A Jastrow factor for the transverse-field Ising model on an infinite strip of fused hexagons

Each site has a spin ½ with Pauli matrices X, Y, Z, and a string is a product of these. H is the sum of h over all shifts of the site numbers by multiples of 4. Enclose the ground-state energy per cell, e₀, for
  (a) h = Z₁Z₂ + 2Z₁Z₃ + 2Z₂Z₄ + Z₃Z₅ + Z₄Z₆ − 3X₁ − 3X₂ − 3X₃ − 3X₄
  (b) h = −4Z₁Z₂ − 3Z₁Z₃ − 3Z₂Z₄ − 4Z₃Z₅ − 4Z₄Z₆ − 2X₁ − 2X₂ − 3X₃ − 3X₄
  (c) h = −2Z₁Z₂ − Z₁Z₃ − Z₂Z₄ − 2Z₃Z₅ − 2Z₄Z₆ − X₁ − X₂ − 3X₃ − 3X₄

Bounds are rounded outwards (lower ones down, upper ones up). Percentages come from the rounded numbers as printed.

(a) Call a bond broken if its ZZ term is positive, and let ψ be the product of a factor x for each broken bond. No off-diagonal element of H is positive, so the least value of Hψ/ψ is a lower bound (Barta). Flipping a spin multiplies ψ by x for each of its bonds that breaks, and by 1/x for each that heals. Divide the size of each ZZ coupling into shares for its first and second site. Then Hψ/ψ is a sum over sites of a field term, the coefficient of X times those factors, and a bond term, the shares of the broken bonds minus those of the others. Each site can be minimized separately. Take
bond | x | shares of its two sites
1–2 | 7/8 | 1/2, 1/2
1–3 | 3/4 | 1, 1
2–4 | 3/4 | 1, 1
3–5 | 4/5 | 1/2, 1/2
4–6 | 4/5 | 1/2, 1/2
Each line names a site's bonds, up to shifts, and gives its field term plus its bond term for every pattern, in binary order with 1 for broken (00, 01, 10, 11 for two bonds):
  sites 1 (3–5, 1–2, 1–3) and 2 (4–6, 1–2, 2–4), x = (4/5, 7/8, 3/4), shares (1/2, 1/2, 1): −63/40 − 2, −14/5, −72/35 − 1, −128/35 + 1, −315/128 − 1, −35/8 + 1, −45/14, −40/7 + 2; least −26/7
  sites 3 (1–3, 3–5) and 4 (2–4, 4–6), x = (3/4, 4/5), shares (1, 1/2): −9/5 − 3/2, −45/16 − 1/2, −16/5 + 1/2, −5 + 3/2; least −7/2
So e₀ ≥ −26/7 − 26/7 − 7/2 − 7/2 = −101/7 ≥ −14.4286.

For an upper bound, take these blocks side by side (unnormalized, with Z = 1 on ↑), repeated every four sites:
  4|↑↑⟩ + 6|↑↓⟩ + 5|↓↑⟩ + 4|↓↓⟩ on sites 1 and 3, with ⟨X₁⟩ = ⟨X₃⟩ = 88/93, ⟨Z₁⟩ = 11/93, ⟨Z₃⟩ = −11/93, ⟨Z₁Z₃⟩ = −29/93
  4|↑↑⟩ + 5|↑↓⟩ + 6|↓↑⟩ + 4|↓↓⟩ on sites 2 and 4, with ⟨X₂⟩ = ⟨X₄⟩ = 88/93, ⟨Z₂⟩ = −11/93, ⟨Z₄⟩ = 11/93, ⟨Z₂Z₄⟩ = −29/93
A term's mean is the product of its parts' means in the blocks. This gives ⟨h⟩ = (11/93)·(−11/93) + 2·(−29/93) + 2·(−29/93) + (−11/93)·(11/93) + (11/93)·(−11/93) − 3·(88/93) − 3·(88/93) − 3·(88/93) − 3·(88/93) ≤ −12.6441.

Hence −14.4286 ≤ e₀ ≤ −12.6441, a gap of 14% of the trial energy's depth below the spectrum's mean (at 0). A ring of 12 sites gives −12.942 (uncertified).

(b) Take
bond | x | shares of its two sites
1–2 | 3/4 | 2, 2
1–3 | 3/5 | 3/4, 9/4
2–4 | 3/5 | 3/4, 9/4
3–5 | 1/2 | 5/2, 3/2
4–6 | 1/2 | 5/2, 3/2
The site terms are
  sites 1 (3–5, 1–2, 1–3) and 2 (4–6, 1–2, 2–4), x = (1/2, 3/4, 3/5), shares (3/2, 2, 3/4): −9/20 − 17/4, −5/4 − 11/4, −4/5 − 1/4, −20/9 + 5/4, −9/5 − 5/4, −5 + 1/4, −16/5 + 11/4, −80/9 + 17/4; least −19/4
  sites 3 (1–3, 3–5) and 4 (2–4, 4–6), x = (3/5, 1/2), shares (9/4, 5/2): −9/10 − 19/4, −18/5 + 1/4, −5/2 − 1/4, −10 + 19/4; least −113/20
So e₀ ≥ −19/4 − 19/4 − 113/20 − 113/20 = −104/5 = −20.8.

For an upper bound, take these blocks side by side, repeated every four sites:
  7|↑↑⟩ + |↑↓⟩ + |↓↑⟩ on sites 1 and 2, with ⟨X₁⟩ = ⟨X₂⟩ = 14/51, ⟨Z₁⟩ = ⟨Z₂⟩ = 49/51, ⟨Z₁Z₂⟩ = 47/51
  5|↑⟩ + |↓⟩ on site 3, with ⟨X₃⟩ = 5/13, ⟨Z₃⟩ = 12/13
  5|↑⟩ + |↓⟩ on site 4, with ⟨X₄⟩ = 5/13, ⟨Z₄⟩ = 12/13
This gives ⟨h⟩ = −4·(47/51) − 3·(49/51)·(12/13) − 3·(49/51)·(12/13) − 4·(12/13)·(49/51) − 4·(12/13)·(49/51) − 2·(14/51) − 2·(14/51) − 3·(5/13) − 3·(5/13) ≤ −19.5082.

Hence −20.8 ≤ e₀ ≤ −19.5082, a gap of 6.6% of the trial energy's depth below the spectrum's mean (at 0). A ring of 12 sites gives −19.628.

(c) Take
bond | x | shares of its two sites
1–2 | 2/3 | 1, 1
1–3 | 4/5 | 0, 1
2–4 | 4/5 | 0, 1
3–5 | 3/5 | 3/2, 1/2
4–6 | 3/5 | 3/2, 1/2
The site terms are
  sites 1 (3–5, 1–2, 1–3) and 2 (4–6, 1–2, 2–4), x = (3/5, 2/3, 4/5), shares (1/2, 1, 0): −8/25 − 3/2, −1/2 − 3/2, −18/25 + 1/2, −9/8 + 1/2, −8/9 − 1/2, −25/18 − 1/2, −2 + 3/2, −25/8 + 3/2; least −2
  sites 3 (1–3, 3–5) and 4 (2–4, 4–6), x = (4/5, 3/5), shares (1, 3/2): −36/25 − 5/2, −4 + 1/2, −9/4 − 1/2, −25/4 + 5/2; least −197/50
So e₀ ≥ −2 − 2 − 197/50 − 197/50 = −11.88.

For an upper bound, take these blocks side by side, repeated every four sites:
  7|↑↑⟩ + |↑↓⟩ + 3|↓↑⟩ + |↓↓⟩ on sites 3 and 5, with ⟨X₃⟩ = 11/15, ⟨Z₃⟩ = ⟨Z₃Z₅⟩ = 2/3, ⟨X₅⟩ = 1/3, ⟨Z₅⟩ = 14/15
  7|↑↑⟩ + |↑↓⟩ + 3|↓↑⟩ + |↓↓⟩ on sites 4 and 6, with ⟨X₄⟩ = 11/15, ⟨Z₄⟩ = ⟨Z₄Z₆⟩ = 2/3, ⟨X₆⟩ = 1/3, ⟨Z₆⟩ = 14/15
This gives ⟨h⟩ = −2·(14/15)·(14/15) − (14/15)·(2/3) − (14/15)·(2/3) − 2·(2/3) − 2·(2/3) − 1/3 − 1/3 − 3·(11/15) − 3·(11/15) = −10.72.

Hence −11.88 ≤ e₀ ≤ −10.72, a gap of 11% of the trial energy's depth below the spectrum's mean (at 0). A ring of 12 sites gives −10.764.